An electron and two charges in a hard ellipse

Let r₁ and r₂ be the distances from z = −0.25 and z = 0.25 on the axis. An electron is kept to r₁ + r₂ < 1.5, with ψ = 0 on the boundary and H = −½∇² − 1/r₁ − 3/r₂, in effective atomic units. Enclose E, the lowest level that is even in y, in the continuum (y, z) plane.

Bounds are rounded outwards (lower ones down, upper ones up), as are the least and greatest ratios before they are added. Gaps come from the printed numbers.

Removing the wall and merging the charges gives E ≥ −32.

With ξ, η = (r₁ ± r₂)/0.5 and ψ = f(ξ)g(η), 2r₁r₂(H − ε)ψ/ψ = α(ξ) + β(η), where
  αf = (1 − ξ²)f″ − ξf′ − (0.125εξ² + 2ξ)f,
  βg = (η² − 1)g″ + ηg′ + (0.125εη² − η)g.
For positive f and g that vanish at the wall, min α + min β ≥ 0 proves E ≥ ε, and max α + max β ≤ 0 proves E ≤ ε, since (H − ε)ψ/ψ then has one sign (Barta). Put ξ = 1 + 2t in f and η = 1 − 2t in g, with derivatives in t from now on. When a quotient's numerator and denominator are expanded in t^j(1 − t)^(n − j), it is a weighted mean of the ratios of their coefficients.

At ε = −25:
  αf = −(t + t²)f″ − (0.5 + t)f′ + (1.125 + 8.5t + 12.5t²)f, and a finite α needs f″(1) = −(3/4)f′(1),
  f = (1 − t)(38 − 79t + 80t² − 40t³ + 9t⁴) = 38 − 117t + 159t² − 120t³ + 49t⁴ − 9t⁵,
  α = (101.25 − 67.375t − 144t² + 4t³ + 445.125t⁴ − 423.5t⁵ + 112.5t⁶)/(38 − 79t + 80t² − 40t³ + 9t⁴),
  with ratios 101.25/38 ≈ 2.664, 540.125/149 ≈ 3.625, 1037.875/255 ≈ 4.070, 779.25/250 ≈ 3.117, 438.125/149 ≈ 2.940, 173.375/51 ≈ 3.400, 28/8 ≈ 3.500.
  βg = −(t − t²)g″ − (0.5 − t)g′ − (4.125 − 14.5t + 12.5t²)g,
  g = 10 − 30t + 43t² − 36t³ + 19t⁴ − 6t⁵ + t⁶,
  β = (−26.25 + 109.75t − 295.375t² + 557t³ − 698.875t⁴ + 567.25t⁵ − 292.625t⁶ + 89.5t⁷ − 12.5t⁸)/(10 − 30t + 43t² − 36t³ + 19t⁴ − 6t⁵ + t⁶),
  with ratios −26.25/10 ≈ −2.625, −100.25/50 ≈ −2.005, −262.125/113 ≈ −2.320, −380.5/152 ≈ −2.503, −340.75/134 ≈ −2.543, −194.5/80 ≈ −2.431, −75/32 ≈ −2.344, −18.5/8 ≈ −2.313, −2.125/1 ≈ −2.125.
Since 2.66 − 2.63 > 0, E ≥ −25.

At ε = −15:
  αf = −(t + t²)f″ − (0.5 + t)f′ − (0.125 − 3.5t − 7.5t²)f,
  f = (1 − t)(25 − 41t + 38t² − 18t³ + 4t⁴) = 25 − 66t + 79t² − 56t³ + 22t⁴ − 4t⁵,
  α = (29.875 − 45.375t + 5.25t² − 10.25t³ + 121.5t⁴ − 121t⁵ + 30t⁶)/(25 − 41t + 38t² − 18t³ + 4t⁴),
  with ratios 29.875/25 ≈ 1.195, 133.875/109 ≈ 1.228, 226.5/208 ≈ 1.089, 154.5/224 ≈ 0.690, (933/8)/143 ≈ 0.816, 64.625/51 ≈ 1.267, 10/8 ≈ 1.250.
  βg = −(t − t²)g″ − (0.5 − t)g′ − (2.875 − 9.5t + 7.5t²)g,
  g = 8 − 19t + 22t² − 15t³ + 6t⁴ − t⁵,
  β = (−13.5 + 45.625t − 103.25t² + 175.625t³ − 206.25t⁴ + 147.375t⁵ − 54.5t⁶ + 7.5t⁷)/(8 − 19t + 22t² − 15t³ + 6t⁴ − t⁵),
  with ratios −13.5/8 ≈ −1.688, −48.875/37 ≈ −1.321, −113/76 ≈ −1.487, −128.75/90 ≈ −1.431, −96.25/66 ≈ −1.458, −49.25/30 ≈ −1.642, −13/8 ≈ −1.625, −1.375/1 ≈ −1.375.
Since 1.27 − 1.32 < 0, E ≤ −15.

Polynomials fitted to flatten α and β do better, and are checked exactly. Numerical solutions guide the fits and each ε. The ranges are taken at ε ≈ E, and gaps are relative to the free level's binding 18 for charge 3. Degrees 2, 3 and 4 gave no enclosure.
degree | range of α | range of β | lower | upper | relative gap | seconds
6 | 0.034 | 0.0047 | −20.15 | −19.60 | 0.031 | 0.1
8 | 2.0e-4 | 6.5e-5 | −19.8761 | −19.8727 | 1.9e-4 | 0.1
11 | 2.5e-6 | 4.1e-8 | −19.874420 | −19.874386 | 1.9e-6 | 0.1
15 | 2.3e-9 | 6.1e-13 | −19.874403086 | −19.874403055 | 1.7e-9 | 0.2
α and β approach the separation constants 2.020 and −2.020 (uncertified).

Varying the wall's ξ:
wall's ξ | lower | upper
2.4 | −18.652 | −18.651
3 | −19.875 | −19.874
3.8 | −20.132 | −20.131
4.6 | −20.160 | −20.159